Band minimum with Rashba spin–orbit coupling and a Zeeman term, in a rectangular lattice with plane group pm

A spin-½ particle in the infinite plane has H = p² + 1.5 p₁σy − 1.5 p₂σx + 0.3 σz + V, where p₁ and p₂ are the components of −i∇ along ∇x and across it (on the side of ∇y), and

V = 0.2 C₁ − 0.2 C₂ + 0.3 C₃
C₁ = sin y
C₂ = cos x cos y
C₃ = cos x sin y

The coordinates are the phases bᵢ·r of the cell's reciprocal basis, so ∇² = ∂x² + 0.75∂y², with energies in units of ħ²b₁²/2m. Reciprocal vectors G = (h, j) have integer entries, and |G|² = h² + 0.75j². Bound its least energy E₁ over all Bloch vectors. Γ is the point k = 0.

Bounds are rounded outwards (lower ones down, upper ones up), and squared distances are rounded up. Percentages come from the printed numbers.

Term by term V ≥ −(0.2×1 + 0.2×1 + 0.3×1) = −0.7, and subdividing the cell proves V ≥ v = −0.539. First bound E₀, the least energy of p² + V, whose eigenfunction is positive and so fully symmetric.

function | t = p² | mean square
f₁ = 1 | 0 | 1
f₂ = sin y | 0.75 | 1/2
f₃ = cos x | 1 | 1/2
f₄ = cos x cos y | 1.75 | 1/4
f₅ = cos x sin y | 1.75 | 1/4
f₆ = cos 2y | 3 | 1/2
f₇ = cos x cos 2y | 4 | 1/4
f₈ = cos x sin 2y | 4 | 1/4

C₁f₁ = f₂
C₂f₁ = f₄
C₃f₁ = f₅
Vf₁ = 0.2 f₂ − 0.2 f₄ + 0.3 f₅
C₁f₂ = (1/2) f₁ − (1/2) f₆
C₂f₂ = (1/2) f₈
C₃f₂ = (1/2) f₃ − (1/2) f₇
Vf₂ = 0.1 f₁ + 0.15 f₃ − 0.1 f₆ − 0.15 f₇ − 0.1 f₈

Orthogonal to f₁ and f₂, p² + V ≥ t + v ≥ 0.75 − 0.539 = 0.211. So E = −0.053 is a lower bound if the Schur complement of p² + V − E on f₁ and f₂ is nonnegative. Each other function lowers that by at most the product of its couplings over t + v − E, which leaves [[a, b], [b, c]], with
a = 0.053 − 0.0325/1.264 ≥ 0.0272
c = 0.4015 − 0.01125/0.514 − 0.005/2.514 − 0.008125/3.514 ≥ 0.3753
b = 0.1
As a > 0 and ac ≥ b², E₀ ≥ −0.053. From above, f₁ + u f₂ has energy (0.2 u + 0.375 u²)/(1 + 0.5 u²), and u = −0.26 gives E₀ ≤ −0.025. More functions give −0.0454 ≤ E₀ ≤ −0.0453.

Without V the least energy is min [p² − √(2.25 p² + 0.09)] = −0.6025, so E₁ ≥ −1.142. Multiplying the minimizing spinor plane wave by that eigenfunction gives E₁ ≤ E₀ − 0.6025 ≤ −0.647. Completing squares, H = (p₁ + 0.75σy)² + (p₂ − 0.75σx)² − 1.125 + 0.3σz + V. A gauge field, even a matrix one, can't bring the kinetic energy below that of the spinor's modulus, so this diamagnetic inequality gives E₁ ≥ E₀ − 1.125 − 0.3 ≥ −1.471. Or give a share s of p² to the spin terms and the rest to V, and add the two parts' least energies. These rows include the best of s = 0.1, 0.2, …, 0.9:

s | spin part ≥ | lattice part ≥ | E₁ ≥
0.6 | −0.962 | −0.113 | −1.075
0.8 | −0.736 | −0.199 | −0.935

V's symmetries, with the spin turned to match and time reversed for each reflection, leave 1/2 of the zone, a quadrilateral with corners X = (1/2, 0), X′ = (−1/2, 0), S = (1/2, 1/2) and S′ = (−1/2, 1/2). Keep 82 spinor waves, and use H ≥ p² − 1.5 |p| − 0.839 on the rest, with |p| ≥ |G| − max |k|, in a Schur complement at energy 0.5, to get a lower matrix. Cut the domain into cells, and let μ be the lower matrix's least eigenvalue at k, which is at most the lowest band there. For any point c, μ − |k − c|² is concave in k, so its least value at the corners bounds the whole cell. With rounded entries, eight triangles give E₁ ≥ −0.821:

corners | μ there | c | squared distance to c | least difference
(−1/4, 1/8), X′, S′ | −0.753, −0.749, −0.763 | (−0.44, 0.27) | 0.052, 0.059, 0.044 | −0.808
(0, 0), X′, (0, 1/4) | −0.733, −0.749, −0.725 | (−0.27, 0.1) | 0.081, 0.061, 0.090 | −0.815
(0, 1/4), (−1/4, 1/8), S′ | −0.725, −0.753, −0.763 | (−0.28, 0.39) | 0.094, 0.054, 0.058 | −0.821
(0, 1/4), (0, 1/2), S′ | −0.725, −0.709, −0.763 | (−0.28, 0.39) | 0.094, 0.088, 0.058 | −0.821
(0, 1/4), S, (0, 1/2) | −0.725, −0.763, −0.709 | (0.28, 0.39) | 0.094, 0.058, 0.088 | −0.821
(1/4, 1/8), S, (0, 1/4) | −0.746, −0.763, −0.725 | (0.28, 0.39) | 0.054, 0.058, 0.094 | −0.821
X, (0, 0), (0, 1/4) | −0.749, −0.733, −0.725 | (0.27, 0.1) | 0.061, 0.081, 0.090 | −0.815
X, S, (1/4, 1/8) | −0.749, −0.763, −0.746 | (0.46, 0.27) | 0.057, 0.042, 0.060 | −0.806

Ritz's value at (−15/32, 1/2), found by the bisection below, gives E₁ ≤ −0.762721. The slack is the distance to the best upper bound, as a share of E₀ − E₁ ≈ 0.717. Now bisect the worst cell repeatedly, each half keeping its parent's bound if that is better. Here the corner values and distances aren't rounded.

method | E₁ ≥ | slack | time
diamagnetic | −1.471 | 99% | –
sharing, s = 0.8 | −0.935 | 24% | –
two triangles | −1.053 | 40% | 12 ms
eight triangles | −0.819 | 7.8% | 58 ms
30 triangles | −0.773 | 1.4% | 0.2 s
120 triangles | −0.762804 | 0.012% | 1.1 s

So −0.762804 ≤ E₁ ≤ −0.762721. At Γ the band is at least −0.733, so the minimum isn't there. The spin terms gain between 1.19 and 1.20 times what they do without V. At other couplings:

spin–orbit terms times | E₀ − E₁ | without V | a near-best k
0.5 | [0.323, 0.325] | 0.300 | (0, 0.13)
1 | [0.717, 0.718] | 0.603 | (−0.47, 0.50)
1.5 | [1.433, 1.434] | 1.283 | (0, 0.50)